Lower bounds from smaller clusters, for charges (−1, −1, +2, +1) of masses (10, 10, 1.5, 1) in a plane

Four point charges move in a continuous plane, with H = Σ pᵢ²/2mᵢ + Σᵢ<ⱼ qᵢqⱼ/rᵢⱼ and ħ = 1. Particles 1 to 4 have charges −1, −1, +2, +1 and masses 10, 10, 1.5, 1. E is the bottom of the spectrum, at zero total momentum, with identical particles symmetric in space. Labels such as 13 name groups of particles. Bound E by splitting H.

Bounds are rounded outwards (lower ones down, upper ones up). Gaps, and percentages of them, come from the printed numbers.

If H is split into pieces, E is at least the sum of their ground energies. An attraction −g/r with kinetic energy νk²/2, where the momentum k is conjugate to the separation, has the ground energy −2g²/ν. An isolated pair has ν = 1/mᵢ + 1/mⱼ:
attracting pairs | g | ν | energy alone
13, 23 | 2 | 23/30 | −10.43
14, 24 | 1 | 1.1 | −20/11

Drop the repulsions (12, 34) and divide each particle's kinetic energy equally among its attractions. Rounded down, the pairs get ν₁₃ = ν₂₃ = 0.3833; ν₁₄ = ν₂₄ = 0.55, so E ≥ −2[2 × 4/0.3833 + 2 × 1/0.55] ≥ −49.016. Better, particle 1 gives all to 13; 2 gives all to 23; 3 gives 0.5 to 13 and 0.5 to 23; 4 gives 0.5 to 14 and 0.5 to 24. Then ν₁₃ = ν₂₃ = 13/30; ν₁₄ = ν₂₄ = 0.5, and E ≥ −2[2 × 4/(13/30) + 2 × 1/0.5] ≥ −44.924.

At zero total momentum p₁ can be eliminated, and any combination Σcₙpₙ with cⱼ − cᵢ = 1 (and c₁ = 0) is conjugate to the separation of i and j. A semidefinite program picks
k₁₃ = 0.409p₂ + p₃ + 0.247p₄, ν₁₃ = 0.564
k₁₄ = 0.098p₂ + 0.059p₃ + p₄, ν₁₄ = 0.577
k₂₃ = −0.409p₂ + 0.591p₃ − 0.161p₄, ν₂₃ = 0.564
k₂₄ = −0.098p₂ − 0.039p₃ + 0.902p₄, ν₂₄ = 0.577
To three decimals, Σνk² is 0.2p₂² + 0.764p₃² + 1.095p₄² + 0.2p₂·p₃ + 0.199p₂·p₄ + 0.199p₃·p₄, and twice the kinetic energy is 0.2p₂² + 0.767p₃² + 1.1p₄² + 0.2p₂·p₃ + 0.2p₂·p₄ + 0.2p₃·p₄. Unrounded, the latter minus the former is positive semidefinite. So E ≥ −2[2 × 4/0.564 + 2 × 1/0.577] ≥ −35.302.

A triple can also keep part of a repulsion. Each takes a positive part of the kinetic form, which fixes its three ν (rounded here, with their shares of the isolated values; the rest of each is spent in triples that lack that pair). Its energy is at least inf (hφ)/φ for its Hamiltonian h and any φ > 0 (Barta). Here log φ is a polynomial of 255 terms in compactified distances, and Bernstein expansions verify the infimum. With optimized shares:
134 (and likewise 234): potential −0.54/r₁₃ − 1/r₁₄ + 1/r₃₄, with ν₁₃ = 0.1812 (24%), ν₁₄ = 0.6156 (56%), ν₃₄ = 0.4374 (26%). Its pair 14 alone would have −3.249, and the triple is above −3.2959.
123: potential −1.46/r₁₃ − 1.46/r₂₃ + 1/r₁₂, with ν₁₃ = 0.5515 (72%), ν₂₃ = 0.5515 (72%), ν₁₂ = 0.0808 (40%). Its pair 13 alone would have −7.730, and the triple is above −11.6995.
No attraction goes to 124. So E ≥ −2 × 3.2959 − 11.6995 ≥ −18.292.

From above, 200 correlated Gaussians give E ≤ −17.264, in ball arithmetic. Relative to that energy:
pieces | E ≥ | gap | seconds
pairs, equal shares | −49.016 | 184% | –
pairs, tuned shares | −44.924 | 160% | –
pairs, mixed momenta | −35.302 | 104% | 0.02
triples | −18.292 | 6.0% | 75
Thus −18.292 ≤ E ≤ −17.264, from the row for triples. Triples close 94% of the gap that pairs leave.

The rest is uncertified. The triples' own trial energies add up to −18.079, so up to about 21% of their gap comes from bounding them, and the rest from the splitting. With the repulsions dropped, the best triples would give about −33.2. In the Gaussian state the repulsion is 6.39 (12) and 0.244 (34), or 37% of the pairs' gap of 18.038. Each triple's mean in that state exceeds its bound. The last column is the loss, relative to |E|, of the best splitting without that triple and its copies.
triple | mean | excess, over all copies | loss without it
134 (×2) | −2.9149 | 0.7620 | 30%
123 | −11.4345 | 0.2650 | 57%

The relaxations' optimal ⟨1/r⟩, beside the Gaussian state's:
pairs | coupling | pairs' optimum | triples' optimum | Gaussians
12 | +1 | dropped | 5.4 | 6.39
13, 23 | −2 | 14.2 | 9.8 | 10.2
14, 24 | −1 | 6.93 | 2.3 | 0.125
34 | +2 | dropped | 0.97 | 0.122